Frustrating spins 5/2 on a closed ladder of 3 rungs with crossed diagonals

All 6 sites have spin s = 5/2. H = Σ J Sᵢ·Sⱼ over 15 bonds:
J = 2 on 1–6, 2–6, 4–6, 5–6
J = 1 on 3–6
J = x on 1–2, 1–3, 1–4, 1–5, 2–3, 2–4, 2–5, 3–4, 3–5, 4–5
As x rises from 0, bound the first point x* at which the ground state's total spin changes.

Bounds are rounded outwards (lower ones down, upper ones up), and the intercepts and slopes of the states' lines are rounded up. Percentages come from the printed bounds.

Write H = A + xB. For x ≤ 0, Lieb–Mattis applies to the sublattices {1…5} and {6}, of spins 5×5/2 = 25/2 and 5/2, so S = 10. Let E be the lowest energy with S = 10, and F that of the other 15 sectors. Certified diagonalization (0.8 s) gives, at x = 0:
S | multiplets | energy ≥ | slope ⟨B⟩ ≤
6 | 505 | −50.875 | 18.313
7 | 405 | −53.186 | 27.735
8 | 300 | −55.653 | 38.234
9 | 204 | −58.249 | 49.788
10 | 126 | −60.954 | 62.380
11 | 70 | −41.295 | 62.304
12 | 35 | −19.758 | 62.276
13 | 15 | 3.670 | 62.299
The 8 sectors left out have energy ≥ −48.751.

Split B into solvable pieces, with S(…) summing spins:
  0.5 S(1…5)² ≥ 0.5×(1/2)×(3/2) = 0.375
Subtract the squares' s(s+1) terms, 2.5×8.75 = 21.875. So B ≥ 0.375 − 21.875 = −21.5. By Weyl, F ≥ −58.249 − 21.5x while E's state at x = 0 gives E ≤ −60.953 + 62.38x, so x* ≥ 2.704/83.88 ≥ 0.0322.

E and F are concave, so they lie above their chords and below their states' lines ⟨A⟩ + x⟨B⟩. The spin holds while one of E's lines is under F's chords, and has changed once one of F's lines is under E's chords. A coarse scan first finds the spin changed at x = 0.5, so start there.
x = 0.5: E ≥ −29.789 with line −60.917 + 62.258x, and F ≥ −43.751 (S = 5) with line −48.749 + 10.001x.
  −60.953 + 62.38x minus F's chord is −2.704 at 0 and 13.988 at 0.5, so x* ≥ 0.5×2.704/16.692 ≥ 0.080.
  S = 9's line from x = 0, −58.248 + 49.788x, minus E's chord is 2.706 at 0 and −3.565 at 0.5, so x* ≤ 0.5×2.706/6.271 ≤ 0.216.
x = 0.15: E ≥ −51.599 with line −60.951 + 62.356x, and F ≥ −50.784 (S = 9) with line −58.245 + 49.746x.
  [0, 0.15] is safe: at worst, at 0.15, −51.597 < −50.784.
  −60.951 + 62.356x minus F's chord is −0.8136 at 0.15 and 13.978 at 0.5, so x* ≥ 0.15 + 0.35×0.8136/14.7916 ≥ 0.169.
  −58.245 + 49.746x minus E's chord is 0.8159 at 0.15 and −3.583 at 0.5, so x* ≤ 0.15 + 0.35×0.8159/4.3989 ≤ 0.215.
x = 0.25: E ≥ −45.364 with line −60.947 + 62.335x, and F ≥ −46.303 (S = 6) with line −50.866 + 18.254x.
  −60.947 + 62.335x minus F's chord is −0.81275 at 0.15 and 0.93975 at 0.25, so x* ≥ 0.15 + 0.1×0.81275/1.7525 ≥ 0.196.
x = 0.21: E ≥ −47.8574 with line −60.9494 + 62.3434x, and F ≥ −47.7996 (S = 9) with line −58.2417 + 49.7248x.
  [0.15, 0.21] is safe: at worst, at 0.21, −47.857 < −47.800.
  −60.9494 + 62.3434x minus F's chord is −0.057686 at 0.21 and 0.93945 at 0.25, so x* ≥ 0.21 + 0.04×0.057686/0.997136 ≥ 0.2123.
  −58.2417 + 49.7248x minus E's chord is 0.057908 at 0.21 and −0.4465 at 0.25, so x* ≤ 0.21 + 0.04×0.057908/0.504408 ≤ 0.2146.
x = 0.216: E ≥ −47.4834 with line −60.9492 + 62.3421x, and F ≥ −47.5013 (S = 9) with line −58.2413 + 49.7227x.
  −60.9492 + 62.3421x minus F's chord is −0.057759 at 0.21 and 0.0179936 at 0.216, so x* ≥ 0.21 + 0.006×0.057759/0.0757526 ≥ 0.2145.

So 0.2145 ≤ x* ≤ 0.2146. The width is 0.047% of the lower end, and Weyl's bound reached 15% of that end. To first order in x, S = 9 would cross at (−58.249 + 60.954)/(62.38 − 49.788) ≈ 0.215. Classical spins start to cant near 0.222. Further diagonalization finds a ground state with S = 9 at x = 0.216; S = 5 at x = 0.5; S = 2 at x = 1; S = 0 at x = 1.5 and 2; S = 1 at x = 3 and 5; S = 2 at x = 10.